Barta's rule for the spin-1/2 XXZ model on a bow tie

The bonds ⟨ij⟩ are 1–2, 1–3, 2–3, 3–4, 3–5, 4–5. H = Σ J [SᵢˣSⱼˣ + SᵢʸSⱼʸ + Δ SᵢᶻSⱼᶻ], in the sector whose total Sᶻ is N below its maximum. Does Barta's rule, that E₀ ≥ min Hψ/ψ for positive ψ, apply to the lowest level E₀ of the sector named? Enclose that level.
  (a) N = 2; J = 4; Δ = −1/2; even under the site swap (1 2)(4 5) and even under the site swap (1 4)(2 5)
  (b) N = 2; J = 8 on 1–2, 4–5 and 4 elsewhere; Δ = 3; even under the site swap (1 2)(4 5) and even under the site swap (1 4)(2 5)
  (c) N = 2; J = 4; Δ = 4; even under the site swap (1 2)(4 5) and even under the site swap (1 4)(2 5)
  (d) N = 2; J = 4 on 1–2, 4–5 and 8 elsewhere; Δ = 1; even under the site swap (1 2)(4 5) and even under the site swap (1 4)(2 5)

Bounds are rounded outwards (lower ones down, upper ones up).

(a) The amplitudes (with their weights) are ψ₁ on ↓↓↑↑↑ (2), ψ₂ on ↓↑↓↑↑ (4), ψ₃ on ↓↑↑↓↑ (2), ψ₄ on ↓↑↑↑↓ (2). The weight w counts the configurations that share an amplitude, up to a sign. H is symmetric for the squared norm Σ wψ², and ⟨H⟩ = Σ wψ(Hψ)/Σ wψ². Now
  (Hψ)₁ = −ψ₁ + 4ψ₂
  (Hψ)₂ = 2ψ₁ + 3ψ₂ + 2ψ₃ + 2ψ₄
  (Hψ)₃ = 4ψ₂ + ψ₃ + 4ψ₄
  (Hψ)₄ = 4ψ₂ + 4ψ₃ + ψ₄
The rule needs every off-diagonal element of H to be negative or zero. Around ψ₃ → ψ₂ → ψ₄ → ψ₃ the elements are 4, 2, 4. An odd number are positive, and changing the signs of amplitudes keeps the elements' product. So they cannot all be made negative, and the rule does not apply.

For an upper bound, ψ = (4, −2, 1, 1) has Hψ = (−12, 6, −3, −3) and ⟨H⟩ = (−96 − 48 − 6 − 6)/(32 + 16 + 2 + 2) = −3. Yet (1, 3, 3, 3) goes to (11, 23, 27, 27), from which the rule would give the false E₀ ≥ 23/3.

Making every off-diagonal element negative can only lower E₀, as replacing ψ by |ψ| shows, and then the rule holds. That matrix maps (5, 5, 8, 8) to (−25, −27, −44, −44), so E₀ ≥ −11/2 = −5.5. Completing squares keeps the signs:
  ⟨ψ|H + 3|ψ⟩ = 4(ψ₁ + 2ψ₂)² + 8(ψ₂ + ψ₃ + ψ₄)² ≥ 0,
so E₀ ≥ −3. The bounds meet, so E₀ = −3.

(b) Now
  (Hψ)₁ = 12ψ₁ + 4ψ₂
  (Hψ)₂ = 2ψ₁ − 2ψ₂ + 2ψ₃ + 2ψ₄
  (Hψ)₃ = 4ψ₂ − 12ψ₃ + 8ψ₄
  (Hψ)₄ = 4ψ₂ + 8ψ₃ − 12ψ₄
Around ψ₃ → ψ₂ → ψ₄ → ψ₃ the elements are 4, 2, 8, so again the rule does not apply.

For an upper bound, ψ = (0, 0, 1, −1) has Hψ = (0, 0, −20, 20) and ⟨H⟩ = (−40 − 40)/(2 + 2) = −20. Yet (3, 2, 1, 1) goes to (44, 6, 4, 4), from which the rule would give the false E₀ ≥ 3.

With its off-diagonal elements made negative, H maps (1, 1, 4, 4) to (8, −20, −84, −84), so E₀ ≥ −21. Better,
  ⟨ψ|H + 20|ψ⟩ = (8ψ₁ + ψ₂)² + 4(ψ₂ + 2ψ₃ + 2ψ₄)² + 67ψ₂² ≥ 0,
so E₀ ≥ −20. The bounds meet, so E₀ = −20.

(c) Now
  (Hψ)₁ = 8ψ₁ + 4ψ₂
  (Hψ)₂ = 2ψ₁ − 6ψ₂ + 2ψ₃ + 2ψ₄
  (Hψ)₃ = 4ψ₂ − 8ψ₃ + 4ψ₄
  (Hψ)₄ = 4ψ₂ + 4ψ₃ − 8ψ₄
Around ψ₃ → ψ₂ → ψ₄ → ψ₃ the elements are 4, 2, 4, so again the rule does not apply.

For an upper bound, ψ = (0, 0, 1, −1) has Hψ = (0, 0, −12, 12) and ⟨H⟩ = (−24 − 24)/(2 + 2) = −12. Yet (1, 1, 1, 1) goes to (12, 0, 0, 0), from which the rule would give the false E₀ ≥ 0.

With its off-diagonal elements made negative, H maps (2, 6, 11, 11) to (−8, −84, −156, −156), so E₀ ≥ −156/11 ≥ −14.1819. Better,
  ⟨ψ|H + 12|ψ⟩ = (8/5)(5ψ₁ + ψ₂)² + 8(ψ₂ + ψ₃ + ψ₄)² + (72/5)ψ₂² ≥ 0,
so E₀ ≥ −12. The bounds meet, so E₀ = −12.

(d) Now
  (Hψ)₁ = 2ψ₁ + 8ψ₂
  (Hψ)₂ = 4ψ₁ − 2ψ₂ + 4ψ₃ + 4ψ₄
  (Hψ)₃ = 8ψ₂ − 2ψ₃ + 4ψ₄
  (Hψ)₄ = 8ψ₂ + 4ψ₃ − 2ψ₄
Around ψ₃ → ψ₂ → ψ₄ → ψ₃ the elements are 8, 4, 4, so again the rule does not apply.

For an upper bound, ψ = (−2, 3, −2, −2) has Hψ = (20, −30, 20, 20) and ⟨H⟩ = (−80 − 360 − 80 − 80)/(8 + 36 + 8 + 8) = −10. Yet (1, 1, 1, 1) goes to (10, 10, 10, 10), from which the rule would give the false E₀ ≥ 10.

With its off-diagonal elements made negative, H maps (5, 9, 10, 10) to (−62, −118, −132, −132), so E₀ ≥ −66/5 = −13.2. Better,
  ⟨ψ|H + 10|ψ⟩ = (8/3)(3ψ₁ + 2ψ₂)² + 4(2ψ₂ + 2ψ₃ + ψ₄)² + (4/3)(2ψ₂ + 3ψ₄)² ≥ 0,
so E₀ ≥ −10. The bounds meet, so E₀ = −10.